A moment hierarchy for spins 1 on a triangulated polyhedron with 18 vertices

All 18 sites have spin s = 1. H = Σ J Sᵢ·Sⱼ over 48 bonds:
J = 1 on the path 1–2–…–18, 1–3, 1–6, 1–13, 1–14, 2–4, 2–5, 2–6, 3–12, 3–13, 4–11, 4–12, 5–8, 5–11, 6–8, 6–14, 7–9, 7–14, 7–15, 8–10, 8–11, 9–15, 9–18, 10–17, 10–18, 11–17, 12–17, 13–16, 13–17, 14–16, 15–18, 16–18
It has 3.9×10⁸ states and 12 site symmetries. Enclose its ground-state energy E₀.

Bounds are rounded outwards (lower ones down, upper ones up). Gaps and percentages come from the printed bounds.

Luttinger–Tisza. As a matrix, J + diag(μ) ⪰ 0 for μ = 2.49 on {1,5,7,10,12,16}, 2.11 on {2,3,4,9,15,18} and 2.42 on {6,8,11,13,14,17}. Then H + ½Σ μSᵢ² is a sum of squares, and E₀ ≥ −½Σ μ s(s+1) = −½(6×2.49×2 + 6×2.11×2 + 6×2.42×2) ≥ −42.120. With s² instead, unentangled states have ⟨H⟩ ≥ −21.060.

Or split H into solvable pieces and their symmetry images, and add up the minima. S(A) sums the spins on the sites A:
  0.25 S(1,2,3)² ≥ 0; likewise S(2,4,5)², S(3,4,12)², S(7,9,15)², S(9,10,18)² and S(15,16,18)²
  0.25 S(1,2,6)² ≥ 0 [12 images]
  0.25 S(1,6,14)² ≥ 0 [12 images]
  0.25 S(2,3,4)² ≥ 0; likewise S(9,15,18)²
Pairs in several pieces get their full J: 2×0.5 = 1 on 1–2, 1–6, 1–14, 2–3, 2–6, 6–8 (and pairs equivalent by symmetry). Subtract the squares' s(s+1) terms, 24×2 = 48. So E₀ ≥ −48.

Singlets on 1–14, 2–6, 3–12, 4–11, 5–8, 7–15, 9–18, 10–17, 13–16 give E₀ ≤ −9×2 = −18.

Matrix-product states of spin 0 keeping 10, 30, 100 and 300 multiplets (20 s) certify E₀ ≤ −26.989, −27.713, −28.244 and −28.415. From below, minimize ⟨H⟩ over moments that obey ⟨O†O⟩ ≥ 0 for O in a growing span of operators, and two commutator conditions that any ground state meets. Quadratics are Sᵢ·Sⱼ, Sᵢ×Sⱼ and the symmetric traceless tensors SᵢᵃSⱼᵇ (also with i = j). Gaps are relative to the best trial energy, −28.415:
  the identity and the 18 spins, which is Luttinger–Tisza with the best μ (21 moments, <0.1 s): E₀ ≥ −42.072, gap 48%
  + quadratics on the 48 bonds (379 moments, 0.1 s): E₀ ≥ −31.132, gap 9.6%
  + quadratics on 114 pairs within distance 2 (1045 moments, 1 s): E₀ ≥ −30.605, gap 7.7%
  + quadratics on all 153 pairs (1116 moments, 3 s): E₀ ≥ −30.462, gap 7.2%
  + ⟨[H, Sᵢ·Sⱼ×Sₖ]⟩ = 0 (1116 moments, 3 s): E₀ ≥ −30.426, gap 7.1%
  + ⟨[O†, [H, O]]⟩ ≥ 0 (1116 moments, 12 s): E₀ ≥ −30.210, gap 6.3%
So −1.6784 ≤ E₀/18 ≤ −1.5786. Entanglement gains at least −21.06 + 28.415 = 7.355, and the enclosure's width, 1.795, is 24% of that.

The quadratics gain 11.61 in reaching −30.462. That bound falls to −32.175 (15% of the gain lost) without Sᵢ·Sⱼ, falls to −37.350 (59% of the gain lost) without Sᵢ×Sⱼ and barely changes without the tensors.

Uncertified mean ⟨Sᵢ·Sⱼ⟩ in the last relaxation (trial state in brackets), for 69 of the 153 pairs:
  distance 1: −0.673 (−0.612) on 12 pairs like 1–2, −0.639 (−0.568) on 12 pairs like 1–6, −0.792 (−1.036) on 6 pairs like 1–14, −0.588 (−0.525) on 6 pairs like 2–3, −0.627 (−0.725) on 6 pairs like 2–6, −0.405 (−0.090) on 6 pairs like 6–8
  distance 2: 0.229 (0.095) on 6 pairs like 1–4
  distance 3: −0.363 (−0.339) on 12 pairs like 1–9
  distance 4: 0.679 (0.555) on 3 pairs like 2–18
The pieces' gap of 69% arises as the trial state's unrounded correlations give 0.25 S(1,2,3)² ≈ 0.63 against 0, 0.25 S(1,2,6)² ≈ 0.55 against 0, 0.25 S(1,6,14)² ≈ 0.65 against 0 and 0.25 S(2,3,4)² ≈ 0.71 against 0.

With ⟨H⟩ at most the trial energy, quadratics and commutators certify that in any ground state ⟨Sᵢ·Sⱼ⟩, averaged over the 6 pairs like 6–8, is in [−1.188, 0.542], which leaves its sign open. Likewise S(S+1) ≤ 9.7, so the total spin is at most 2.